A particle in a floor plan of twelve rectangles

· A B C · D ·
· · E F G H I
J K L · · · ·

The columns are 1, 1, 1, 1, 3, 2 and 1 wide, and the rows, from the top, 1, 1 and 1 high. Bound the lowest eigenvalue λ of the continuum −∇² in the lettered region, with ψ = 0 on its walls. Which shared edges matter most to the lower bound?

Bounds are rounded outwards (lower ones down, upper ones up). Gaps, losses and percentages come from the printed bounds.

Enlarging the region lowers λ, so the enclosing 10×3 box gives λ ≥ π²(1/100 + 1/9) ≥ 1.195. Rounding it into a disc of the same area 16 also lowers it (Faber–Krahn), so λ ≥ 2.4048²π/16 ≥ 1.135. Along a wall-to-wall chord of length ℓ, the kinetic energy is at least π²/ℓ² per unit probability. Summed over the axis-parallel chords through a point, 1/ℓ² is 1/64 + 1/9 = 73/576 in E; 1/9 + 1/9 = 2/9 in B and L; 1/64 + 1/4 = 17/64 in F and H; 1/9 + 1/4 = 13/36 in C; 1/4 + 1/4 = 1/2 in D; 1/64 + 1 = 65/64 in G and I; and no less in A, J and K. So λ ≥ 73π²/576 ≥ 1.250.

The inscribed 2×2 rectangle BCEF gives λ ≤ π²/2 ≤ 4.935. A better trial state mixes the normalized ground states of four rectangles, each extended by zero: u₁ on BCEF (2×2, level 4.935), u₂ on EFGHI (8×1, level 10.03), u₃ on ABC (3×1, level 10.97) and u₄ on BEL (1×3, level 10.97). Where they overlap, (∫uᵢuⱼ, ∫∇uᵢ·∇uⱼ) is (0.144, 0.378) for u₁u₂; (0.486, 1.74) for u₁u₃ and u₁u₄; (0.0626, 0.0784) for u₂u₄; (0.256, 0.563) for u₃u₄. These are rounded to the safe side, and ψ = 20u₁ + u₂ + 2u₃ + 2u₄ has ∫ψ² ≥ 494.8184 and ∫|∇ψ|² ≤ 2370.1276, so λ ≤ 4.790.

Hersch's method gives each shared edge its own number p, and adds p∫ψ² over that edge to the energy on one side and −p∫ψ² on the other, which changes nothing in total. Each rectangle then separates into intervals with these Robin coefficients at their ends (∞ at walls), and λ is at least the lowest rectangle's level. The table gives each interval's two coefficients and its ground state, with rounded constants and coordinates measured within the rectangle, and adds up the exact levels, each rounded down.

rectangle | x ends: ground state | y ends: ground state | level ≥
A | (∞, −2.4): sinh(2.36x) | (∞, ∞): sin(πy) | −5.56 + 9.86 = 4.30
B | (2.4, −0.1): sin(1.06x + 0.42) | (0.2, ∞): sin(1.69(1−y)) | 1.12 + 2.85 = 3.97
C | (0.1, ∞): sin(1.63(1−x)) | (−0.5, ∞): sin(1.17(1−y)) | 2.66 + 1.35 = 4.01
D | (∞, ∞): sin(πx/2) | (−0.4, ∞): sin(1.26(1−y)) | 2.46 + 1.59 = 4.05
E | (∞, 0.4): sin(1.79x) | (1.5, −0.2): sin(0.829y + 0.50) | 3.20 + 0.68 = 3.88
F | (−0.4, 2.4): sin(0.783(1−x) + 0.32) | (∞, 0.5): sin(1.84y) | 0.61 + 3.37 = 3.98
G | (−2.4, −0.4): cosh(2.40(3−x) − 0.17) | (∞, ∞): sin(πy) | −5.77 + 9.86 = 4.09
H | (0.4, 2.4): sin(0.839(2−x) + 0.34) | (∞, 0.4): sin(1.79y) | 0.70 + 3.20 = 3.90
I | (−2.4, ∞): sinh(2.36(1−x)) | (∞, ∞): sin(πy) | −5.56 + 9.86 = 4.30
J | (∞, −2.4): sinh(2.36x) | (∞, ∞): sin(πy) | −5.56 + 9.86 = 4.30
K | (2.4, −2.4): exp(2.4x) | (∞, ∞): sin(πy) | −5.76 + 9.86 = 4.10
L | (2.4, ∞): sin(2.36(1−x)) | (∞, −1.5): sinh(1.29y) | 5.58 − 1.66 = 3.92

Hence λ ≥ 3.88, set by E. Subdividing tightens this. Each row below uses the optimal p on its grid for the lower bound, and Rayleigh–Ritz with piecewise biquadratic functions for the upper one. Graded parts grow as 1:3:5:… from both ends.

parts per side | numbers p | functions | lower | upper | gap/upper | time
1 | 12 | 25 | 3.96 | 4.42 | 10% | 7 ms
2 equal | 72 | 145 | 4.10 | 4.34 | 5.5% | 20 ms
4 equal | 336 | 673 | 4.19 | 4.31 | 2.8% | 40 ms
8 equal | 1440 | 2881 | 4.250 | 4.301 | 1.2% | 0.1 s
8 graded | 1440 | 2881 | 4.272 | 4.297 | 0.58% | 0.1 s
16 graded | 5952 | 11905 | 4.2883 | 4.2951 | 0.16% | 0.7 s

The certificate's 3.88 closes 86% of the gap between the chords' 1.250 and the upper bound 4.2951.

The undivided rectangles give 3.969 with optimal p. Here one edge at a time is held at p = 0, a plain Neumann cut, and the others are re-optimized.

edge | size of its best p | λ ≥ | loss
A–B | 2.47 | 3.608 | 0.361
F–G | 2.43 | 3.619 | 0.350
E–L | 1.50 | 3.656 | 0.313
D–H | 0.44 | 3.768 | 0.201
C–F | 0.49 | 3.799 | 0.170
K–L | 2.43 | 3.806 | 0.163
H–I | 2.47 | 3.811 | 0.158
G–H | 0.37 | 3.813 | 0.156
E–F | 0.40 | 3.817 | 0.152
B–E | 0.15 | 3.951 | 0.018
B–C | 0.05 | 3.967 | 0.002
J–K | 2.47 | 3.968 | 0.001